Ising model on the Lieb lattice, with J₁, J₂, J₃ and h

The infinite Lieb lattice consists of the integer points (x, y) with no odd coordinate (type A) or one (type B), with metric R² = x² + y². Each site has a spin σ = ±1, and H = Σ J σᵢσⱼ − Σ h σᵢ, counting each pair once, with couplings labelled by symmetry class.

class | R² | example | pairs per site
1 | 1 | (0,0) to (1,0), A–B | 4/3
2 | 2 | (1,0) to (0,1), B–B | 4/3
3 | 4 | (0,0) to (2,0), A–A | 2/3

Bound the ground-state energy per site, E₀, for (J₁, J₂, J₃, h) = (3, 1, 2, 1), (5, −4, 5, 2), (−3, −1, 1, 1), (6, 4, −1, 1) and (4, 2, 1, 6).

With spatial averages M = ⟨σ⟩ and C = ⟨σᵢσⱼ⟩, the energy per site is E = (4/3)J₁C₁ + (4/3)J₂C₂ + (2/3)J₃C₃ − (1/3)hM_A − (2/3)hM_B. An inequality that holds in every state of a small cluster can be averaged over all the cluster's symmetry images. That makes it a linear constraint on these moments in any configuration, periodic or not. Below, a, b, c, … are the values on a cluster's sites, in order, and brackets give the classes of their pairs. Each step adds a constraint that the last optimum violates, and minimizes E again. The steps were picked from a wider search, with the final certificate known.

For (3, 1, 2, 1), E = −(1/3)M_A − (2/3)M_B + 4C₁ + (4/3)C₂ + (4/3)C₃. Term by term, E ≥ −23/3 at the moments (M_A, M_B, C₁, C₂, C₃) = (1, 1, −1, −1, −1).
On the pair a (1,0), b (0,1) [types BB; in class 2], L₁ = ⟨(1−a)(1−b)⟩ = 1 − 2M_B + C₂ ≥ 0. It was −2 at the last optimum; now linear programming gives E ≥ −7 at (1, 0, −1, −1, −1).
On (0,0), (2,0) [types AA; in class 3], L₂ = ⟨(1−a)(1−b)⟩ = 1 − 2M_A + C₃ ≥ 0. It was −2; now E ≥ −20/3 at (0, 0, −1, −1, −1).
On the straight row a (0,0), b (1,0), c (2,0) [types ABA; ab, bc in class 1; ac in 3], ⟨(a+b+c)²⟩ = 3 + 4C₁ + 2C₃ ≥ 1, as the sum is odd, so L₃ = 1 + 2C₁ + C₃ ≥ 0. It was −2; now E ≥ −13/3 at (1, 0, −1, −1, 1).
On (0,0), (1,0) [types AB; in class 1], L₄ = ⟨(1−a)(1−b)⟩ = 1 − M_A − M_B + C₁ ≥ 0. It was −1; now E ≥ −4 at (0, 0, −1, −1, 1).
On (0,0), (1,0), (0,1) [types ABB; ab, ac in 1; bc in 2], (a+b+c)² ≥ 1 gives L₅ = 1 + 2C₁ + C₂ ≥ 0. It was −2; now E ≥ −8/3 at (0, 0, 0, −1, −1).
The certificate is E + 8/3 = (1/3)L₁ + (1/6)L₂ + (7/6)L₃ + (5/6)L₅ + (1/6)(1 + C₂), in which no term is negative. From above, a search of periodic cells suggests σ = −1 only at (0,0), (1,0), (1,2), with periods (2,2), (2,−2) (6-site √2×√2 cell). Per cell 4 of 8, 8 of 8 and 4 of 4 pairs are antiparallel, which matches the optimum, so E₀ = −8/3.
Relative to the ordering energy (a uniformly random configuration’s energy minus this one’s), 8/3, the gap went 188%, 163%, 150%, 63%, 50%, 0, and dropping one constraint reopens it to 25% (L₁), 13% (L₂), 63% (L₃) or 50% (L₅). For general couplings the multipliers are h/3 on L₁, h/6 on L₂, (4J₃ − h)/6 on L₃, (4J₁ − 4J₃ + h)/6 on L₅ and (8J₂ + 4J₃ − 4J₁ − 3h)/6 on (1 + C₂). Varying h alone, the proof holds for 0 ≤ h ≤ 4/3.

For (5, −4, 5, 2), E = −(2/3)M_A − (4/3)M_B + (20/3)C₁ − (16/3)C₂ + (10/3)C₃. With L₁ to L₅, E ≥ −10 at (0, 1, 0, 1, −1).
The certificate is E + 10 = (1/6)L₂ + (19/6)L₃ + (1/3)L₄ + (1 − M_B) + (16/3)(1 − C₂). Take σ = −1 only where x + y ≡ 0 mod 4 (6-site √2×√2 cell). Per cell 4 of 8, 0 of 8 and 4 of 4 pairs are antiparallel, which matches the optimum, so E₀ = −10.
Relative to the ordering energy, 10, dropping one constraint reopens the gap to 60% (L₃) or 6.7% (L₄). Dropping just L₂ costs nothing. The simpler choice of σ = −1 on type A and σ = +1 on type B has moments (−1, 1, −1, 1, 1), so the certificate's nonzero term is L₂ = 4, and it lies (1/6)·4 = 2/3 above the lower bound.

For (−3, −1, 1, 1), E = −(1/3)M_A − (2/3)M_B − 4C₁ − (4/3)C₂ + (2/3)C₃. With L₁ to L₅, E ≥ −20/3 at (0, 1, 1, 1, −1).
On the sites of L₄, L₆ = ⟨(1+a)(1−b)⟩ = 1 + M_A − M_B − C₁ ≥ 0. It was −1; now E ≥ −6 at (0, 0, 1, 1, −1).
On the sites of L₃, (a−b+c)² ≥ 1 gives L₇ = 1 − 2C₁ + C₃ ≥ 0. It was −2; now E ≥ −17/3 at (1, 1, 1, 1, 1).
The certificate is E + 17/3 = (1/6)L₂ + (1/2)L₇ + (2/3)(1 − M_B) + 3(1 − C₁) + (4/3)(1 − C₂). Take σ = +1 everywhere. Per cell 0 of 4, 0 of 4 and 0 of 2 pairs are antiparallel, which matches the optimum, so E₀ = −17/3.
Relative to the ordering energy, 17/3, the gap went 18%, 5.9%, 0, and dropping one constraint reopens it to 5.9% (L₇). Dropping just L₂ costs nothing. As C₃ = 1 + L₇ − 2(1 − C₁), and C₃ ≤ 1 always, any configuration within ε of E₀ has 1 − (2/3)ε ≤ C₃ ≤ 1.

For (6, 4, −1, 1), E = −(1/3)M_A − (2/3)M_B + 8C₁ + (16/3)C₂ − (2/3)C₃. With L₁ to L₇, E ≥ −19/3 at (1, 0, 0, −1, 1).
The certificate is E + 19/3 = (1/3)L₁ + 4L₅ + (1/3)(1 − M_A) + (1 + C₂) + (2/3)(1 − C₃). Take σ = −1 only where y ≡ 1 mod 2 (3-site cell). Per cell 2 of 4, 4 of 4 and 0 of 2 pairs are antiparallel, which matches the optimum, so E₀ = −19/3.
Relative to the ordering energy, 19/3, dropping one constraint reopens the gap to 5.3% (L₁) or 121% (L₅). For general couplings the multipliers are h/3 on L₁, 2J₁/3 on L₅, h/3 on (1 − M_A), (4J₂ − 2J₁ − h)/3 on (1 + C₂) and −2J₃/3 on (1 − C₃). Varying h alone, the proof holds for 0 ≤ h ≤ 4.

For (4, 2, 1, 6), E = −2M_A − 4M_B + (16/3)C₁ + (8/3)C₂ + (2/3)C₃. With L₁ to L₇, E ≥ −44/9 at (1/3, 1/3, −1/3, −1/3, −1/3).
On a (0,0), b (1,0), c (2,0), d (0,1), e (0,2), f (2,2) [types ABABAA], add these lines, whose means follow the arrows:
  −2(c + e) − 4a → −8M_A
  −4(b + d) → −8M_B
  4(ab + ad) + 2(bc + de) → 12C₁
  4bd → 4C₂
  2(ac + ae) + cf + ef → 6C₃
  be + cd − (bf + df) → 0, in a further class 4, with R² = 5
Over 2⁶ states the least sum is −10, so L₈ = 5 − 4M_A − 4M_B + 6C₁ + 2C₂ + 3C₃ ≥ 0. It was −4/3; now E ≥ −14/3 at (0, 1/2, −1/2, 0, 0).
The certificate is E + 14/3 = L₁ + (1/6)L₃ + (4/3)L₄ + (4/3)L₅ + (1/6)L₈. Take σ = −1 only where 2x + y ≡ 0 mod 4 (6-site cell). Per cell 6 of 8, 4 of 8 and 2 of 4 pairs are antiparallel, which matches the optimum, so E₀ = −14/3.
Relative to the ordering energy, 14/3, the gap went 4.8%, 0, and dropping one constraint reopens it to 38% (L₁), 4.8% (L₃), 29% (L₄), 57% (L₅) or 4.8% (L₈). The simpler choice of σ = −1 on type A and σ = +1 on type B has moments (−1, 1, −1, 1, 1), so the certificate's nonzero term is L₈ = 4, and it lies (1/6)·4 = 2/3 above the lower bound.

The searches whose results were kept took 0.4 s.